Density-matrix conditions for an icosahedron in the attractive Hubbard model

The 12 sites have one orbital each, and the 30 bonds are 1–2–…–7, 8–9–10–11–12, 1–6, 1–8, 1–9, 1–12, 2–6, 2–7, 2–9, 3–7, 3–9, 3–10, 4–7, 4–10, 4–11, 5–7, 5–11, 5–12, 6–12, 8–10, 8–11 and 8–12. The Hamiltonian is H = −t Σ hᵢⱼ + U Σ nᵢ↑nᵢ↓, where hᵢⱼ = Σσ (c†ᵢσ cⱼσ + h.c.) hops along a bond. Here t = −1 and U = −6, so energies are in units of |t|.

We bound E₀, the lowest energy of this finite lattice model with 12 electrons and any spin, by minimizing ⟨H⟩ under conditions that every two-electron density matrix obeys. The dual solutions are verified in interval arithmetic.

Bounds are rounded outwards (lower ones down, upper ones up, after a tiny safety margin that can shift even round values). Gaps, gains and their percentages come from the printed numbers.

The one-electron levels are −2.236 (three times), −1 (five times), 2.236 (three times) and 5, so 12 free electrons leave an open shell, with six in the five orbitals at −1. The best determinant found gives E₀ ≤ −42.555 and a Lanczos vector of spin 0 over 853,776 determinants gives E₀ ≤ −45.332, a correlation energy of 2.777.

Averaged over spin rotations and the 120 permutations of the sites that preserve H, the one- and two-electron density matrices have 86 distinct entries, which fix ⟨H⟩ and are tied by ⟨Σnᵢ⟩ = 12 and ⟨c†c(Σnᵢ − 12)⟩ = 0. Condition D asks for ⟨A†A⟩ ≥ 0 for every combination A of products cc, which gives blocks of 78 singlet and 66 triplet pairs. Alone, it lets all 66 electron pairs take the ground state of two electrons with the one-body terms divided by 11. That energy is at least −6.0260 for a singlet and −0.4066 for a triplet, so E₀ ≥ 66×(−6.0260) = −397.7160.

Q does the same for c†c†, and G for c†c less a constant, with 144 charge and 144 spin operators. T1 and T2 ask for ⟨A†A + AA†⟩ ≥ 0 with A made of ccc or of c†cc, in which three-electron terms cancel. Here their terms lie on at most two sites or on one of the 80 connected triples. Symmetry splits the blocks further.

conditions | largest block | seconds | E₀ ≥ | gap/correlation energy
DQ | 18 | 0.1 | −396.001 | 12628%
DG | 24 | 0.3 | −46.620 | 46%
DQG | 24 | 0.4 | −46.585 | 45%
DQG + T1 | 41 | 0.9 | −46.569 | 45%
DQG + T2 terms within a bond | 30 | 0.7 | −46.585 | 45%
DQG + T2 terms on any two sites | 66 | 1.2 | −46.460 | 41%
DQG + T1 + T2 | 126 | 5.9 | −46.099 | 28%

The optima found violate the missing conditions by these lowest eigenvalues, for A with a unit vector of coefficients over distinct products of spin orbitals.

optimum | Q (singlet, triplet) | G (charge, spin) | T1 (spin ½, 3/2) | T2 (spin ½, 3/2)
D | −0.14, −0.14 | −5.7, −5.7 | −0.65, −0.66 | −5.6, −5.5
DQ | imposed | ≈ 0, −5.0 | −0.50, −0.50 | −5.0, −5.0
DG | −0.096, −0.017 | imposed | −0.098, −0.011 | −0.13, −0.052
DQG | imposed | imposed | −0.037, ≥ 0 | −0.060, −0.046
DQG + T1 | imposed | imposed | imposed | −0.045, −0.032

A most violated T2 operator at the DQG optimum has 0%, 45% and 55% of its weight on one, two and three sites. Of the 0.486 that T1 and T2 gain together, T1 alone brings 3% and T2 within bonds 0%. Taking one block out of DQG lowers its unrounded bound by 349.415 for G's spin block, 0.106 for D's singlets, 0.039 for G's charge block and 0.034 for Q's singlets, and by under 0.001 for D's triplets or Q's triplets. Some of the uncertified optimal moments compare with the symmetry-averaged trial state's as follows.

moment | DQ | DQG | all five | trial state
⟨n₁↑n₁↓⟩ | 5.500 | 0.427 | 0.418 | 0.414
⟨h₁₂⟩ | 0.000 | −0.527 | −0.533 | −0.518
⟨S₁·S₂⟩ | 0.000 | −0.019 | −0.020 | −0.023
natural occupation 5 | 1.000 | 1.196 | 1.208 | 1.242
natural occupation 6 | 1.000 | 1.196 | 1.208 | 1.242
natural occupation 7 | 1.000 | 1.196 | 1.208 | 1.242
natural occupation 8 | 1.000 | 1.196 | 1.208 | 1.242

As the electron number N varies, the first three rungs give these lower bounds.

N | best determinant | trial spin | E₀ ≤ | DQ | DG | DQG | last gap/correlation energy
8 | −28.684 | 0 | −30.917 | −169.736 | −31.659 | −31.647 | 33%
9 | −31.134 | 1/2 | −32.831 | −217.729 | −35.469 | −35.445 | 154%
10 | −35.611 | 0 | −38.223 | −271.723 | −39.236 | −39.199 | 37%
11 | −37.842 | 1/2 | −40.151 | −331.635 | −42.954 | −42.916 | 120%
12 | −42.555 | 0 | −45.332 | −396.001 | −46.620 | −46.585 | 45%
13 | −44.717 | 1/2 | −47.281 | −337.211 | −50.220 | −50.172 | 113%
14 | −48.942 | 0 | −52.204 | −283.722 | −53.720 | −53.655 | 44%